He⁺ in a spherical cavity: hypervirial bounds

In atomic units, H = −½∇² − 2/r acts in the 3D continuum region r < 8, with ψ = 0 at r = 8. Use moments of the density to locate E, the second level with ℓ = 2, and its force on the wall at r = R = 8, meaning −∂E/∂R at fixed potential. Levels are counted within that sector.

Bounds, including intermediate ones, are rounded outwards (lower ones down, upper ones up). Gaps come from the printed numbers.

With r = 8x and e = 128E, u = r × (radial function) obeys −u″ + Qu = eu, where Q = 6/x² − 32/x. Let ∫u² dx = 1 and w = u′(1)². For g(0) = 0, the commutator with g∂ + ∂g gives ⟨Dg⟩ = g(1)w, where Dg = ½g‴ + 2(e − Q)g′ − Q′g. So
  g = x: w = 2e + 32⟨1/x⟩
  g = x²: w = 4e⟨x⟩ − 12⟨1/x⟩ + 96
  g = x³: w = 6e⟨x²⟩ − 21 + 160⟨x⟩
  g = x⁴: w = 8e⟨x³⟩ − 24⟨x⟩ + 224⟨x²⟩
  g = x⁵: w = 10e⟨x⁴⟩ − 18⟨x²⟩ + 288⟨x³⟩
  g = x⁶: w = 12e⟨x⁵⟩ + 352⟨x⁴⟩
  g = x⁷: w = 14e⟨x⁶⟩ + 33⟨x⁴⟩ + 416⟨x⁵⟩
  g = x⁸: w = 16e⟨x⁷⟩ + 84⟨x⁵⟩ + 480⟨x⁶⟩
If Dg > 0 inside and g(1) ≤ 0, the two sides have opposite signs, so no level has that e. Dg is linear in e, so checking two energies excludes all between. The windows below are placed knowing the levels, from local-energy bounds.

g = 2x + 5x² − 202x³ + 634x⁴ − 2523x⁶ + 4121x⁷ − 2683x⁸ + 646x⁹ has g(1) = 0 and
  x·Dg = e(4x + 20x² − 1212x³ + 5072x⁴ − 30276x⁶ + 57694x⁷ − 42928x⁸ + 11628x⁹) + 4 + 4722x − 47536x² + 142016x³ − 752103x⁵ + 1488964x⁶ − 1187064x⁷ + 351424x⁸.
At e = −15 that is 4 + 4662x − 47836x² + 160196x³ − 76080x⁴ − 752103x⁵ + 1943104x⁶ − 2052474x⁷ + 995344x⁸ − 174420x⁹, which stays above 0.47 on 0 < x < 1, coming closest near x = 0.61.
At e = −8 that is 4 + 4690x − 47696x² + 151712x³ − 40576x⁴ − 752103x⁵ + 1731172x⁶ − 1648616x⁷ + 694848x⁸ − 93024x⁹, which stays above 1.4 on 0 < x < 1, coming closest near x = 0.28.
This excludes −15 ≤ e ≤ −8.

g = x − 17x² + 247x³ − 1682x⁴ + 5431x⁵ − 9079x⁶ + 7887x⁷ − 3006x⁸ + 218x¹⁰ has g(1) = 0 and
  x·Dg = e(2x − 68x² + 1482x³ − 13456x⁴ + 54310x⁵ − 108948x⁶ + 110418x⁷ − 48096x⁸ + 4360x¹⁰) + 236 − 6819x + 79888x² − 474526x³ + 1564128x⁴ − 2935537x⁵ + 3028488x⁶ − 1442880x⁷ + 54936x⁸ + 132544x⁹.
At e = −4 that is 236 − 6827x + 80160x² − 480454x³ + 1617952x⁴ − 3152777x⁵ + 3464280x⁶ − 1884552x⁷ + 247320x⁸ + 132544x⁹ − 17440x¹⁰, which stays above 0.44 on 0 < x < 1, coming closest near x = 0.65.
At e = 2 that is 236 − 6815x + 79752x² − 471562x³ + 1537216x⁴ − 2826917x⁵ + 2810592x⁶ − 1222044x⁷ − 41256x⁸ + 132544x⁹ + 8720x¹⁰, which stays above 0.65 on 0 < x < 1, coming closest near x = 0.30.
This excludes −4 ≤ e ≤ 2.

Local-energy bounds show that the second level is the only one between e = 2 and 44, with the next Δ ≈ 60.9 higher. For each degree of g, linear programs extend chains of excluded windows inwards from those two values until the steps become small, each aimed part of the way to the known level and checked exactly. On what is left, any g with g(1) = 1 puts w between the extremes of Dg.
degree | new windows | e ≥ | e ≤ | gap/Δ | w ≥ | w ≤ | seconds
4 | 0 | 2 | 44 | 0.69 | – | – | 0.04
6 | 0 | 2 | 44 | 0.69 | – | – | 0.05
8 | 0 | 2 | 44 | 0.69 | – | – | 0.08
10 | 3 | 9 | 44 | 0.57 | – | – | 0.2
12 | 17 | 12.5 | 14.8 | 0.038 | 97.2 | 102.0 | 0.6
14 | 13 | 13.67 | 13.86 | 0.0031 | 99.67 | 100.07 | 0.7
16 | 21 | 13.763 | 13.777 | 2.3e-4 | 99.865 | 99.893 | 1
The best of these give 0.10752 ≤ E ≤ 0.10764, and the force w/(2R³) = w/1024 lies between 0.097524 and 0.097552.

The eigenfunction has e ≈ 13.77, ⟨1/x⟩ ≈ 2.261, ⟨x⟩ ≈ 0.5629 and ⟨x²⟩ ≈ 0.3729 (uncertified), so the first relation reads w ≈ 27.54 + 72.35 ≈ 99.9.